Sums of squares for the gap of a 5-state chain with a matrix-product ground state

On an infinite chain with the states |0⟩, |1⟩, |2⟩, |3⟩, |4⟩, Ω has amplitudes ⋯A(s₁)A(s₂)⋯, where
A(0) = [[1,0,0], [0,2,0], [0,0,−2]]
A(1) = [[0,0,0], [0,1,0], [0,0,1]]
A(2) = [[0,0,2], [1,0,0], [0,2,0]]
A(3) = [[0,3,0], [0,0,2], [2,0,0]]
A(4) = [[0,0,0], [0,0,2], [−1,0,0]]
In H = Σhᵢ, each h = 3P₁ + 2P₂ + 2P₃ acts on 2 adjacent sites. The P's project on the spans of these vectors:
P₁: |01⟩ − |10⟩; |00⟩ − |01⟩ + 2|11⟩ − |24⟩ − |32⟩; |01⟩ + 2|10⟩ + 2|11⟩ − 2|42⟩; 2|11⟩ − 2|23⟩ − |24⟩ + 2|32⟩ − |42⟩; 4|00⟩ + |01⟩ + |10⟩ − 2|11⟩ − 2|23⟩ − 2|24⟩ − 3|42⟩
P₂: |02⟩ − |12⟩ + |20⟩ + |21⟩ + |44⟩; |12⟩ − |20⟩ + |21⟩ − |34⟩ + |44⟩; 2|02⟩ + |21⟩ − |34⟩ − 2|43⟩ − |44⟩; 3|21⟩ − |33⟩ − 2|44⟩; 2|02⟩ + 4|12⟩ + 2|20⟩ − |21⟩ − |33⟩ + 2|34⟩ + |44⟩
P₃: |04⟩ − |13⟩ − |41⟩; |13⟩ + |14⟩ + |40⟩; |03⟩ + |13⟩ − 2|14⟩ − |31⟩; |04⟩ − |13⟩ − |14⟩ + |40⟩ + 2|41⟩; |13⟩ − |14⟩ − |30⟩ + 2|31⟩ + |40⟩ − 2|41⟩; |04⟩ + |13⟩ − 3|22⟩ + |30⟩ + 2|31⟩
Bound the bulk gap Δ.

All bounds are rounded outwards (lower ones down, upper ones up). The percentage width comes from the printed bounds, as does the percentage after “at least”, which is rounded down.

The entries of A(s₁)A(s₂) give the 2-site states that occur in Ω:
(1,1): |00⟩ + 4|23⟩ − 2|24⟩ + 3|32⟩
(1,2): 3|03⟩ + 4|22⟩ + 6|30⟩ + 3|31⟩
(1,3): 2|02⟩ − 4|20⟩ + 2|21⟩ + 6|33⟩ + 6|34⟩
(2,1): 2|02⟩ + |12⟩ + |20⟩ + 4|33⟩ − 2|34⟩ + 4|43⟩ − 2|44⟩
(2,2): 4|00⟩ + 2|01⟩ + 2|10⟩ + |11⟩ + 3|23⟩ + 4|32⟩ + 4|42⟩
(2,3): 4|03⟩ + 4|04⟩ + 2|13⟩ + 2|14⟩ + 2|22⟩ − 4|30⟩ + 2|31⟩ − 4|40⟩ + 2|41⟩
(3,1): −4|03⟩ + 2|04⟩ + 2|13⟩ − |14⟩ + 2|22⟩ + 2|30⟩ − |40⟩
(3,2): −4|02⟩ + 2|12⟩ + 4|20⟩ + 2|21⟩ + 6|33⟩ − 3|43⟩
(3,3): 4|00⟩ − 2|01⟩ − 2|10⟩ + |11⟩ + 4|23⟩ + 4|24⟩ + 4|32⟩ − 2|42⟩
They span 9 of 25 dimensions. Products of length 2 span all 3×3 matrices and 3 sites have exactly 9 zero-energy states. So on any longer stretch those differ only by their end indices, and Ω is the infinite chain's only one.

The transfer map E(X) = ΣA(s)XA(s)ᵀ is [[1,9,4], [1,5,8], [5,4,5]] on X₁₁,X₂₂,X₃₃ and [[2,6,2], [2,−3,2], [6,4,−2]] on X₁₂,X₂₃,X₃₁ (likewise transposed). From (x − 14)(x² + 3x + 16)(x³ + 3x² − 36x − 144)² = 0 its top eigenvalue is λ = 14, with left eigenvector L = diag(49, 97, 108) and right R = diag(1, 1, 1). The next in modulus is 6.314, so the correlation length is 1.26.

One site has density matrix [[869,−22,0,0,0], [−22,205,0,0,0], [0,0,725,0,0], [0,0,0,1261,172], [0,0,0,172,496]]/3556. A single mode Σₓe^(ikx)(Oₓ − ⟨O⟩)Ω is orthogonal to Ω, so Δ is at most its energy f/S, where f and S are the Fourier sums over all x of ⟨O₀†HOₓ⟩ and of the connected Cₓ = ⟨O₀†Oₓ⟩. Cₓ and S come from unrounded values. The 9 best distinct bounds from the |s⟩⟨t|, with k the best multiple of π/2 or π/3 for each O:
O | ⟨O⟩ | C₀, C₁, C₂ | f | k | S | Δ ≤
|0⟩⟨2| | 0 | 725/3556, −0.0387, 0.0204 | 0.486 − 0.103 cos k | π | 0.346 | 1.71
|0⟩⟨3| | 0 | 0.355, −0.0308, 0.00398 | 0.789 − 0.0200 cos k | π | 0.425 | 1.91
|2⟩⟨0| | 0 | 869/3556, −0.0387, 0.0204 | 0.675 + 0.0165 cos k | π | 0.386 | 1.71
|2⟩⟨3| | 0 | 0.355, 435/6223, 0.0313 | 1.02 − 0.203 cos k | 0 | 0.609 | 1.35
|3⟩⟨0| | 0 | 869/3556, −0.0308, 0.00398 | 0.362 + 0.0803 cos k | π | 0.315 | 0.895
|3⟩⟨1| | 0 | 205/3556, 97/12446, 0.00806 | 0.08559 − 0.01272 cos k | 0 | 0.1002 | 0.728
|3⟩⟨2| | 0 | 725/3556, 435/6223, 0.0313 | 0.2627 − 0.06620 cos k | 0 | 0.4582 | 0.429
|3⟩⟨3| | 0.355 | 0.229, 0.0190, −0.00425 | 0.510 − 0.139 cos k | 0 | 0.258 | 1.44
|3⟩⟨4| | 43/889 | 0.137, −0.0179, −0.00768 | 0.2522 + 0.01379 cos k | 2π/3 | 0.1694 | 1.45
Optimizing a plane wave of one tensor B that replaces the A's on 1, 2, 3 sites (36, 180, 900 parameters, 6 s) gives Δ ≤ 0.201, 0.170, 0.167 at k = 0.

Lower bounds. Let εₘ be the least nonzero level of m consecutive terms with open ends. Terms more than 1 apart commute, so their products are ≥ 0, and ‖h‖ ≤ 3. Squaring the block and adding its translates, as Knabe did, then gives Δ ≥ (mεₘ − 3)/(m − 1), which no length below makes positive. More flexibly, a semidefinite program makes Σᵢⱼhᵢhⱼ/(m − |i − j|) − γΣhᵢ/m + Y⊗1 − 1⊗Y ≥ 0 on the block, where Y acts on the excited states of m − 1 terms, within each class of strings that they connect. Over all translates Y cancels and only distant products are missing, so H² ≥ γH and Δ ≥ γ.
m | largest matrix | εₘ ≥ | unknowns in Y | γ | seconds
2 | 42 | 0.1769 | 51 | fails (≈ −1.1) | 0.05
3 | 209 | 0.1886 | 2301 | 0.0842 | 7

What mattered at m = 3. Each version of that inequality is limited by a worst block state (uncertified), whose products at distance 0, 1, … add up to about the best γ, in units of its energy. With Y = 0 it has 29, 53, 18% of its energy on successive terms, whereas Y forces equal shares.
version | % of its energy in the leading parts of h | products by distance | γ
Y = 0 | P₁: 42, P₂: 40, P₃: 18 | 2.416, −3.288, 0.084 | none
no products beyond distance 1 | P₂: 36, P₃: 32, P₁: 32 | 2.316, −2.705 | none
full | P₃: 38, P₂: 33, P₁: 29 | 2.2909, −2.3856, 0.1790 | 0.0842
The best trial state puts 30, 34, 36% of its energy in P₁, P₂, P₃.

So 0.0842 ≤ Δ ≤ 0.167, a width of 50% of the upper bound. The level ε₃ exceeds Δ by at least 12%. A ring of 6 sites has gap 0.161 (uncertified).